Spin conditions in density-matrix bounds: PtN, (9e, 6o)

The bond length is set to 1.69 Å. H is the Coulomb Hamiltonian of 9 electrons in the 6 natural orbitals of a CASSCF/def2-SVP (core potential on Pt) solution, averaged equally over ²B₂ and ⁴A₂, with 8 inner orbitals (5 a₁, 1 a₂, 1 b₁, 1 b₂) kept full. This finite model is defined by its integrals in double precision, and its lower bounds say nothing about the continuum.

Orbitals (C2v labels; main atomic weights):
1 (a₁): mixed σ; N 2p 37%, Pt 5d 36%
2 (b₂): π; Pt 5d 82%, N 2p 18%
3 (b₁): π; Pt 5d 72%, N 2p 28%
4 (a₁): σ; Pt 6s 46%, N 2p 31%
5 (b₂): π*; N 2p 80%, Pt 5d 18%
6 (b₁): π*; N 2p 70%, Pt 5d 28%

The determinant Φ with occupations |222210⟩ and unpaired spins up lies at −172.6472 hartree. E is H's lowest doublet eigenvalue, in millihartree (mEh) from there, and −E will be called the correlation energy. How much does each way of imposing the spin tighten the lower bound, and can the bounds order the doublet and the quartet of this H?

Energy bounds are rounded outwards (lower ones down, upper ones up). The gaps and percentages that follow come from the printed numbers, and are rounded up where marked ≤.

⟨H⟩ is linear in the one- and two-electron density matrices (the moments), so its minimum under conditions that every state obeys is a lower bound, here certified in interval arithmetic. The minimizing moments are called the optimum. With annihilators a, occupations n = a†a and their total N, ⟨B†B⟩ ≥ 0 for any linear combination B of monomials aa (D), a†a† (Q) or a†a (G). For aaa (T1) or a†aa (T2), the three-electron terms cancel in ⟨B†B + BB†⟩ ≥ 0. T2′ is ⟨B†B + CC†⟩ ≥ 0, where C is of type a†aa and B adds single annihilators to it.

Full CI (18 ²B₂ functions) gives a state Ψ with the leading weights |222210⟩ 0.876, |220212⟩ 0.050, |211221⟩ 0.032, |221211⟩ 0.030, |212220⟩ 0.0037, |210222⟩ 0.0024 and occupations 1.995, 1.960, 1.832, 1.997, 1.038, 0.178. Another doublet lies only about 2.1 mEh higher, so an optimum may resemble a mixture of states more than Ψ. Ψ proves E ≤ −76.055 and is numerically exact, so a lower bound's gap to that is its own slack. The lowest quartet (⁴A₂, led by |222111⟩ 0.936, |121212⟩ 0.020) is at most −60.794.

With only ⟨X(N − 9)⟩ = 0, for X = 1 or a†a, every spin is admitted. ⟨X(S_z − 1/2)⟩ = 0 admits every S ≥ 1/2. ⟨S²⟩ = 3/4 can also be put on spin-averaged moments. One can also fix ⟨S²⟩ together with any S_z of the doublet. In the top component, S_z = 1/2, which is Ψ's and has 5 ↑ and 4 ↓ electrons, ⟨S₋S₊⟩ = 3/4 − 1/2×3/2 = 0, so ⟨XS₊⟩ = 0 as well.

Lower bounds on E, with gaps over the correlation energy:
imposed | moments | DQG | DQG+T1 | DQG+T1+T2′ | seconds | ⟨S²⟩ at DQG
no spin | 120 | −89.64 (18%) | −86.38 (14%) | −78.80 (3.6%) | 0.2/0.2/0.7 | 1.07
S², averaged | 120 | −85.31 (12%) | −84.22 (11%) | −77.617 (2.1%) | 0.1/0.2/0.6 | 0.75
S_z = 1/2 alone | 276 | −79.43 (4.4%) | −79.06 (4.0%) | −76.142 (0.11%) | 0.3/0.5/2.4 | 0.88
S², S_z = 1/2, S₊ | 276 | −78.84 (3.7%) | −78.42 (3.1%) | −76.056 (≤ 0.0014%) | 0.3/0.5/2.7 | 0.75

The top component closes 70% of the averaged DQG gap.

With S_z = 1/2 alone, the DQG optimum breaks ⟨XS₊⟩ = 0 for X = a†₅↓a₅↑.
term of XS₊ | Ψ | that optimum
a†₁↑a†₅↓a₅↑a₁↓ | 0.000 | 0.001
a†₂↑a†₅↓a₅↑a₂↓ | 0.000 | −0.019
a†₃↑a†₅↓a₅↑a₃↓ | −0.011 | −0.004
a†₄↑a†₅↓a₅↑a₄↓ | 0.000 | 0.010
n₅↓ − n₅↑n₅↓ | 0.006 | 0.041
a†₅↓a†₆↑a₆↓a₅↑ | 0.005 | 0.026
sum | 0.000 | 0.055

Even in the top component, the DQG optimum violates T1, for example on orbitals 2, 3 [π] and 5, 6 [π*]. Take B₁ = a₆↓a₅↑a₂↓, B₂ = a₅↓a₅↑a₃↓ and B₃ = a₅↓a₃↑a₂↓ (braces are anticommutators).
rounded mean of | Ψ | DQG
{B₁†, B₁} = n₂↓n₅↑n₆↓ + (1−n₂↓)(1−n₅↑)(1−n₆↓) = 1 − n₂↓ − n₅↑ − n₆↓ + n₂↓n₅↑ + n₂↓n₆↓ + n₅↑n₆↓ | 0.0584 | 0.0553
{B₂†, B₂} = n₃↓n₅↑n₅↓ + (1−n₃↓)(1−n₅↑)(1−n₅↓) | 0.0236 | 0.0300
{B₃†, B₃} = n₂↓n₃↑n₅↓ + (1−n₂↓)(1−n₃↑)(1−n₅↓) | 0.0070 | 0.0043
{B₁†, B₂} = [n₅↑ + (1−n₅↑)]a†₂↓a†₆↓a₅↓a₃↓ = a†₂↓a†₆↓a₅↓a₃↓ | −0.0352 | −0.0370
{B₁†, B₃} = [n₂↓ + (1−n₂↓)]a†₅↑a†₆↓a₅↓a₃↑ = a†₅↑a†₆↓a₅↓a₃↑ | −0.0173 | −0.0157
{B₂†, B₃} = [n₅↓ + (1−n₅↓)]a†₃↓a†₅↑a₃↑a₂↓ = a†₃↓a†₅↑a₃↑a₂↓ | 0.0108 | 0.0068
For B = B₁ + B₂ + 2B₃, the last column gives ⟨B†B + BB†⟩ = 0.0553 + 0.0300 + 4×0.0043 − 2×0.0370 − 4×0.0157 + 4×0.0068 = −0.0071, against 0.0136 in Ψ. Alone, this 3×3 block gives E ≥ −78.81, closing 1.1% of the gap.

There too, the DQG optimum violates T2, for example on orbitals 2, 3 [π] and 5, 6 [π*]. Take B₁ = a†₃↑a₆↓a₂↓ and B₂ = a†₃↑a₅↓a₃↓.
rounded mean of | Ψ | DQG
{B₁†, B₁} = n₂↓(1−n₃↑)n₆↓ + (1−n₂↓)n₃↑(1−n₆↓) = n₃↑ − n₂↓n₃↑ + n₂↓n₆↓ − n₃↑n₆↓ | 0.0540 | 0.0617
{B₂†, B₂} = (1−n₃↑)n₃↓n₅↓ + n₃↑(1−n₃↓)(1−n₅↓) | 0.0236 | 0.0174
{B₁†, B₂} = [(1−n₃↑) + n₃↑]a†₂↓a†₆↓a₅↓a₃↓ = a†₂↓a†₆↓a₅↓a₃↓ | −0.0352 | −0.0370
In the last column the cross term's size exceeds the Cauchy–Schwarz limit √(0.0617×0.0174) = 0.0328. For B = B₁ + 2B₂, ⟨B†B + BB†⟩ = 0.0617 + 4×0.0174 − 4×0.0370 = −0.0167, against 0.0076 in Ψ. Alone, this 2×2 block gives E ≥ −78.71, closing 4.7% of the gap.

With averaged moments, the DQG optimum violates T1, for example on orbitals 3 [π] and 5, 6 [π*]. Take B₁ = a₅↓a₅↑a₃↑ and B₂ = a₆↓a₆↑a₃↑.
rounded mean of | averaged Ψ | DQG
{B₁†, B₁} = n₃↑n₅↑n₅↓ + (1−n₃↑)(1−n₅↑)(1−n₅↓) = 1 − n₃↑ − n₅↑ − n₅↓ + n₃↑n₅↑ + n₃↑n₅↓ + n₅↑n₅↓ | 0.020 | 0.033
{B₂†, B₂} = n₃↑n₆↑n₆↓ + (1−n₃↑)(1−n₆↑)(1−n₆↓) | 0.005 | 0.006
{B₁†, B₂} = [n₃↑ + (1−n₃↑)]a†₅↑a†₅↓a₆↓a₆↑ = a†₅↑a†₅↓a₆↓a₆↑ | −0.002 | −0.027
In the last column the cross term's size exceeds the Cauchy–Schwarz limit √(0.033×0.006) = 0.014. For B = B₁ + B₂, ⟨B†B + BB†⟩ = 0.033 + 0.006 − 2×0.027 = −0.015, against 0.021 in the averaged Ψ.

The quartet is bounded with averaged moments and ⟨S²⟩ = 15/4. With the top component's bounds and the two trial energies, that encloses its height above the doublet.
conditions | quartet ≥ | at least | at most
DQG | −61.573 | −61.573 − (−76.055) = 14.482 | −60.794 − (−78.84) = 18.046
DQG+T1 | −61.573 | −61.573 − (−76.055) = 14.482 | −60.794 − (−78.42) = 17.626
DQG+T1+T2′ | −60.837 | −60.837 − (−76.055) = 15.218 | −60.794 − (−76.056) = 15.262
DQG proves that the doublet is the lower of the two in these orbitals, and the last rung pins the splitting to a width of 0.044, or 0.29% of the trial energies' difference.